Proving the ground-state spin of a Möbius ladder with 3 rungs as a hopping varies

The six sites have one orbital each, and the nine bonds are 1–2–3–4–5–6, 1–4, 1–6, 2–5 and 3–6. The Hamiltonian is H = −t Σ hᵢⱼ + U Σ nᵢ↑nᵢ↓, where hᵢⱼ = Σσ (c†ᵢσ cⱼσ + h.c.) hops along a bond. Here t = 1 and U = 8, so energies are in units of t.

Let H(λ) be this Hamiltonian with the hopping on 1–2, 1–4, 1–6 and 2–3 multiplied by λ. E(S) is the finite model's lowest energy with five electrons and total spin S. Which spin is lowest at each point of 1 ≤ λ ≤ 2.4?

Lower bounds are rounded down (after a tiny safety margin that can shift even round values), intervals where the spin is proved are rounded inwards, and those that contain a crossing outwards. Percentages come from the printed intervals.

Values on a grid prove nothing in between, but each E is a minimum of functions linear in λ, and so is concave. It therefore lies above the chord through any two lower bounds, between their points, and below the straight line ⟨H(λ)⟩ of any one trial state, whose slope is that state's hopping energy on the scaled bonds per unit λ. The lower bounds below come from verified Cholesky factorizations (the numbers of multiplets are 210 for S = 1/2 and 84 for S = 3/2; 0.2 s in all), and the lines from the lowest state at each point, rounded upwards.

λ | E(1/2) ≥ | line above E(1/2) | E(3/2) ≥ | line above E(3/2) | other spins ≥
1 | −3.3900 | −1.2882 − 2.1017λ | −3.4565 | −1.6056 − 1.8507λ | −3.0001
1.2 | −3.9143 | −0.5577 − 2.7971λ | −3.9530 | −0.756 − 2.664λ | −3.2775
1.4 | −4.5033 | −0.1891 − 3.0815λ | −4.5179 | −0.3532 − 2.9747λ | −3.5730
1.5 | −4.8175 | −0.0182 − 3.1994λ | −4.8221 | −0.1623 − 3.1064λ | −3.7260
1.55 | −4.9788 | 0.0639 − 3.2532λ | −4.9790 | −0.0703 − 3.1668λ | −3.8037
1.6 | −5.1428 | 0.1437 − 3.3039λ | −5.1387 | 0.0193 − 3.2237λ | −3.8820
1.7 | −5.4779 | 0.2967 − 3.3967λ | −5.4664 | 0.1912 − 3.3279λ | −4.0407
2 | −6.5321 | 0.7061 − 3.619λ | −6.5042 | 0.6486 − 3.5763λ | −4.5291
2.4 | −8.0587 | 1.7415 − 4.0833λ | −7.9829 | 1.1396 − 3.801λ | −5.2020

The lines above E(1/2) from λ = 2 and 2.4 meet at λ ≈ 2.230024, at a height of −7.3644. The nearest rival chord, under E(3/2), is at −7.3545 there and clears both ends too, so S = 1/2 on that whole interval. Between λ = 1.4 and 1.5, the chord under E(1/2) minus the line −0.3532 − 2.9747λ above E(3/2) goes from 0.01448 to −0.00225, which gives S = 3/2 from 1.4 up to 1.486. Between λ = 2 and 2.4, the chord under E(3/2) minus the line 0.7061 − 3.619λ above E(1/2) goes from 0.0277 to −0.0034, which gives S = 1/2 from 2 up to 2.356. The points were chosen one at a time, each near the middle of a long stretch that was still open. Using every interval's chords and the lines from its two ends, they decide this much:

point added | proved | share of the range left open
1 and 2.4 | S = 3/2 on (1, 1.04); S = 1/2 on (2.32, 2.4) | 91%
1.5 | S = 3/2 on (1, 1.06) and (1.49, 1.5); S = 1/2 on (2.27, 2.4) | 86%
2 | S = 3/2 on (1, 1.06) and (1.49, 1.51); S = 1/2 on (1.9, 2.4) | 59%
1.2 | S = 3/2 on (1, 1.31) and (1.46, 1.51); S = 1/2 on (1.9, 2.4) | 39%
1.7 | S = 3/2 on (1, 1.31) and (1.46, 1.52); S = 1/2 on (1.64, 2.4) | 19%
1.4 | S = 3/2 on (1, 1.52); S = 1/2 on (1.64, 2.4) | 8.6%
1.6 | S = 3/2 on (1, 1.53); S = 1/2 on (1.58, 2.4) | 3.6%
1.55 | S = 3/2 on (1, 1.55); S = 1/2 on (1.558, 2.4) | 0.57%

The quartet and the doublet cross somewhere in 1.550 ≤ λ ≤ 1.558. At λ = 1.55 their lines' slopes are −3.1668 and −3.2532, so raising λ favours the doublet.